Grand potential of free fermions on the stacked triangular lattice with two types of bond at T = 1

The infinite stacked triangular lattice has a site at each integer (r₁,r₂,r₃). Sites that differ by (1,0,0) or (0,1,0) share a bond of type 1, and those that differ by (0,0,1) or (1,−1,0) share a bond of type 2. Spinless fermions hop with the one-particle matrix h, whose elements are −2 on type 1 and −1 on type 2, with site energies 1 measured from the chemical potential. With Boltzmann's constant 1, bound W = 1/2 − T ln 2 − Ω, where Ω is the grand potential per site.

Bounds are rounded outwards (lower ones down, upper ones up), and the gaps between them come from the printed numbers.

Over h's eigenvalues ε, Ω = ⟨ε⟩/2 − T⟨ln 2cosh(ε/2T)⟩. So W is the mean of g(x) = ln cosh((1/2)√x) over the spectrum of x = h². As a sum of T ln(1 + x/ν²) over Matsubara frequencies ν, g has derivatives of alternating sign. The largest absolute row sum of h is 13, so x ≤ 169.

Summing the squares in a row of hᵏ gives the diagonal of h²ᵏ.
h²: 4×2² + 5×1² = 21; h⁴: 21² + 2×8² + 2×6² + 16×4² + 6×2² + 4×1² = 925; h⁶: 4×90² + 2×60² + 2×36² + 8×24² + 2×21² + 8×18² + 13² + 24×12² + 4×8² + 12×6² + 10×3² + 4×1² = 54681.

For k = 0, 1, …, the moments mₖ = ⟨xᵏ⟩ begin 1, 21, 925, 54681, 3837933, 302057041, 25805031121, 2343318131805. The means of (169 − x)xᵏ begin 148, 2624, 101644, 5403156, 346553636, 25242608808.

A Gauss, Radau or Lobatto rule replaces the spectrum by a few weighted nodes with the same moments up to order K, fixing none, one or both ends of x's range as nodes. The others are the roots of a polynomial that is orthogonal under the weight which vanishes at those ends. The rule integrates a Hermite interpolant of g, whose remainder has one sign, so rules with a node at 0 give lower bounds and the others upper bounds.
K = 1: Lobatto gives (148/169) g(0) + (21/169) g(169), so W ≥ 0.721.
   Gauss gives g(21), so W ≤ 1.609.
K = 2: Radau gives (484/925) g(0) + (441/925) g(925/21), so W ≥ 1.252.
   Radau gives 0.9784 g(656/37) + (121/5597) g(169) ≈ 1.396 + 0.126, so W ≤ 1.522.
K = 3: Lobatto gives 0.4749 g(0) + 0.5200 g(38.74) + 0.005067 g(169) ≈ 0 + 1.259 + 0.029, so W ≥ 1.288.
   Gauss, from the roots of 121x² − 8814x + 73169, gives 0.7870 g(9.555) + 0.2130 g(63.29) ≈ 0.706 + 0.700, so W ≤ 1.406.
K = 4: Radau, from the roots of 73169x² − 7504167x + 140019066, gives 0.3579 g(0) + 0.5439 g(24.52) + 0.09818 g(78.04) ≈ 0 + 0.9735 + 0.3656, so W ≥ 1.339.
   Radau, from the roots of 509871x² − 33309577x + 240398663, gives 0.742136 g(8.26196) + 0.25650 g(57.067) + 0.001366 g(169) ≈ 0.59293 + 0.79118 + 0.00793, so W ≤ 1.393.

Gaps are relative to the last row's midpoint, W ≈ 1.36, and some odd K are skipped.
K | W ≥ | W ≤ | gap/W
5 | 1.346 | 1.373 | 2.0%
6 | 1.355 | 1.369 | 1.0%
7 | 1.3574 | 1.3640 | 0.49%
8 | 1.3599 | 1.3633 | 0.25%
10 | 1.36099 | 1.36188 | 0.065%
12 | 1.36126 | 1.36152 | 0.019%
14 | 1.361341 | 1.361412 | 0.0052%
These rules and 14 exact moments took 0.1 s. The high-temperature series begins 21/8 − 925/192 + 18227/960 − 7249429/71680 ≈ −84.34, with growing terms. At K = 8, knowing only x ≤ 338 gives W ≤ 1.3637, and having no ceiling W ≤ 1.3640, which multiply the gap by 1.1 and 1.2.

Now reverse the hopping's sign on the (1,0,0) bonds.
h²: 4×2² + 5×1² = 21; h⁴: 21² + 2×10² + 6×8² + 16×4² + 6×2² + 4×1² = 1309; h⁶: 4×114² + 109² + 2×84² + 2×60² + 2×48² + 4×42² + 4×36² + 4×30² + 2×27² + 16×24² + 20×12² + 4×8² + 12×6² + 10×3² + 4×1² = 119961.
The moments become 1, 21, 1309, 119961, 13143789, 1589190481, …, first differing at m₂. With the same K for both models, it takes K = 4 to prove that this raises Ω, by W ≤ 1.304 against the old bound, W ≥ 1.339.